Quantum Max Cut on a cube

On 8 qubits, hᵢⱼ = (1 − SWAPᵢⱼ)/2 projects on a singlet. Bound the top eigenvalue λ of Σ hᵢⱼ over the 12 edges 1–2, 1–4, 1–6, 2–3, 2–7, 3–4, 3–8, 4–5, 5–6, 5–8, 6–7, 7–8.

Bounds are rounded outwards (lower ones down, upper ones up). Percentages come from the printed bounds, and the share of λ that the matching achieves is rounded down.

Any state's score bounds λ from below. A maximum cut, {1,3,5,7} | {2,4,6,8}, takes every edge, and scores 12/2 as a product state. Singlets on the matching 1–6, 2–7, 3–8, 4–5 leave 1/4 on the other edges, and score 4 + 8/4 = 6.

From above, a star of d edges has Σh ≤ (d+1)/2, so the positive parts of 2⟨h⟩ − 1 form a fractional matching. Its dual, yᵢ + yⱼ ≥ 1 with y = 1 on {2,4,6,8} (0 elsewhere), gives λ ≤ (12 + 4)/2 = 8.

Squares of Hermitian operators are nonnegative, and expand by h² = h and {hᵢⱼ, hᵢₖ} = (hᵢⱼ + hᵢₖ − hⱼₖ)/2. Images are under the 48 symmetries generated by (1 2)(3 4)(5 8)(6 7), (1 2)(3 6)(4 7)(5 8) and (1 4 3 2)(5 8 7 6).
  (2 − (h₁₂ + h₁₄ + h₁₆))² = 4 − 2(h₁₂ + h₁₄ + h₁₆) − 0.5(h₂₄ + h₂₆ + h₄₆), weight 1, 8 images
The weighted sum is ≥ 0, with constant 8×4 = 32. Dropping non-edges, each coefficient of −h should reach 4:
  12 edges like 1–2: 2×2 = 4
So λ ≤ 32/4 = 8.

Diagonalization certifies 7.82008 ≤ λ ≤ 7.82009. Measured from the lower end, the stars are 2.3% off and these squares 2.3%. At level k of a hierarchy, a semidefinite program finds the best sum of squares of degree-k polynomials in Paulis or swaps:
  Pauli level 1 (3 moments): λ ≤ 12.0001, 53% off
  swap level 1 (15 moments): λ ≤ 7.8687, 0.62% off
  Pauli level 2 (15 moments): λ ≤ 7.8382, 0.23% off
  swap level 1 plus products of two edges (37 moments): λ ≤ 7.82009, <0.001% off

Uncertified ⟨h⟩ at swap level 1 (in brackets, the top eigenstate), for one edge of each symmetry class: 0.66 (0.65) on 1–2.

Total spin 4 scores 0. For each lower total spin S, the top eigenvalue, and its bound from swap level 1 with ⟨hS²⟩ = S(S+1)⟨h⟩ imposed:
  S = 3, irrep [7,1], dimension 8 − 1 = 7: 3; bound 3.001
  S = 2, irrep [6,2], dimension 28 − 8 = 20: x/2 ≈ 5.414, where x² − 16x + 56 = 0; bound 5.477
  S = 1, irrep [5,3], dimension 56 − 28 = 28: 7; bound 7.082
  S = 0, irrep [4,4], dimension 70 − 56 = 14: x/2 ≈ 7.820, where x³ − 28x² + 224x − 480 = 0; bound 7.869
Only S = 0 has a bound reaching λ.

By the printed squares alone, the matching achieves 6/8 ≥ 75.0% of λ.